Bounds on the addition energy of a seven-site cluster with eight bonds in the Hubbard model

The seven sites have one orbital each, and the eight bonds are 1–2–3–4–5–6, 1–4, 1–7 and 2–5. The Hamiltonian is H = −t Σ hᵢⱼ + U Σ nᵢ↑nᵢ↓, where hᵢⱼ = Σσ (c†ᵢσ cⱼσ + h.c.) hops along a bond. Here t = 1 and U = 12, so energies are in units of t.

E(N) is the lowest energy of this finite lattice model with N electrons and any spin. We bound Δ = E(5) + E(3) − 2E(4).

Bounds are rounded outwards (lower ones down, upper ones up). Differences and percentages come from the printed numbers.

The one-electron levels are ±2.589, ±1, ±0.546 and 0, so four free electrons close a shell below a gap of 0.454. Site by site, the frontier orbitals are (0.50, 0, 0, 0, −0.50, −0.50, 0.50) at −1 and (0.26, −0.17, −0.61, −0.17, 0.26, 0.47, 0.47) at −0.546.

energy | N = 3 | N = 4 | N = 5 | second difference
free electrons | −6.178 | −7.178 | −7.724 | 0.454
least interaction energy | 0 | 0 | 0 | 0
best determinant found (upper bounds) | −4.265 | −4.231 | −3.588 | 0.609
numerical eigenvector (upper bounds) | −5.085 | −5.201 | −4.410 | 0.907

The numerical eigenvectors have spins 1/2, 1 and 1/2. To prove Δ > 0, lower bounds on E(3) and E(5) must add up to more than 2×(−5.201) = −10.402. For each N we minimize ⟨H⟩ over moments for which ⟨A†B⟩ is a positive semidefinite matrix and ⟨A†(Σnᵢ − N)⟩ = 0, averaging over the four permutations of the sites that preserve H, and verify the dual solution in interval arithmetic. For N = 3 and 5 every multiplet has a member with total Sᶻ = ½, so that is fixed too. Operators that lead to an impossible sector are set to annihilate the state. Rung 0 draws A and B from 1, cᵢσ, nᵢ, nᵢ↑nᵢ↓, cᵢ↑cᵢ↓ and the spins Sᵢ, and each later rung adds a family, all together with adjoints, spin-rotated images and i ↔ j.

rung | added | most moments | seconds | E(3) ≥ | E(4) ≥ | E(5) ≥ | Δ ≥ | Δ ≤
0 | – | 133 | 0.1 | −6.178 | −7.178 | −7.724 | −3.500 | 4.861
1 | nᵢ↓cᵢ↑ on the 7 sites | 187 | 0.1 | −5.466 | −6.057 | −5.742 | −0.806 | 2.619
2 | Sᶻᵢcⱼ↑ + S⁻ᵢcⱼ↓ on the 8 bonds | 358 | 0.3 | −5.193 | −5.448 | −4.929 | 0.280 | 1.401
3 | Sᶻᵢcₖ↑ + S⁻ᵢcₖ↓ on the 8 pairs i, k two bonds apart | 634 | 0.9 | −5.146 | −5.364 | −4.732 | 0.524 | 1.233
4 | nᵢcⱼ↑ on the 8 bonds | 930 | 1.9 | −5.115 | −5.329 | −4.641 | 0.646 | 1.163
5 | c†c and cc on all 21 pairs (the D, Q and G conditions) | 1300 | 4.6 | −5.087 | −5.292 | −4.607 | 0.708 | 1.089
6 | Sᶻᵢ(nⱼ↓ − ½)cⱼ↑ + S⁻ᵢ(nⱼ↑ − ½)cⱼ↓ on the 8 bonds | 1680 | 8.0 | −5.087 | −5.244 | −4.516 | 0.799 | 0.993
7 | three-site density matrices, ρ ⪰ 0 on the 13 connected triples | 1934 | 15 | −5.086 | −5.236 | −4.498 | 0.818 | 0.977

Rung 2 is the first to prove Δ > 0. By the last, four electrons are favoured over both 3 and 5 for every chemical potential between −5.201 + 5.086 = −0.115 and −4.498 + 5.201 = 0.703. From rung 3 on, the interaction provably widens the free gap of 0.454. Rung 4 shows that the determinants' 0.609 is too low. The last brackets on the three energies are 0.001, 0.035 and 0.088 wide, which makes that on Δ 0.159 wide, or 18% of the trial states' |Δ|.

Rung 7 gives these bounds when it is told less about the sector.

rung 7 with | E(3) ≥ | E(4) ≥ | E(5) ≥ | Δ ≥ | Δ ≤
no condition on Sᶻ | −5.106 | −5.236 | −4.507 | 0.789 | 0.977
only ⟨Σnᵢ⟩ = N | −5.109 | −5.237 | −4.510 | 0.783 | 0.979

These are some of the last rung's uncertified moments, with the symmetry-averaged trial states' in brackets.

moment | N = 3 | N = 4 | N = 5
⟨n₁⟩ | 0.498 (0.498) | 0.519 (0.512) | 0.669 (0.694)
⟨n₂⟩ | 0.434 (0.434) | 0.524 (0.527) | 0.609 (0.562)
⟨n₃⟩ | 0.375 (0.374) | 0.516 (0.514) | 0.776 (0.762)
⟨n₆⟩ | 0.381 (0.381) | 0.699 (0.704) | 0.835 (0.863)
Σ⟨nᵢ↑nᵢ↓⟩ | 0.024 (0.024) | 0.033 (0.032) | 0.053 (0.058)

Around other electron numbers, rung 7 gives:

N | E(N) ≥ | E(N) ≤ | Δ ≥ | trial Δ | Δ ≤
2 | −4.453 | −4.452 | – | – | –
3 | −5.086 | −5.085 | 0.481 | 0.517 | 0.519
4 | −5.236 | −5.201 | 0.818 | 0.907 | 0.977
5 | −4.498 | −4.410 | 0.083 | 0.297 | 0.473
6 | −3.501 | −3.322 | 0.456 | 0.558 | 0.916
7 | −1.690 | −1.676 | 8.350 | 8.708 | 8.736
8 | 8.499 | 8.678 | – | – | –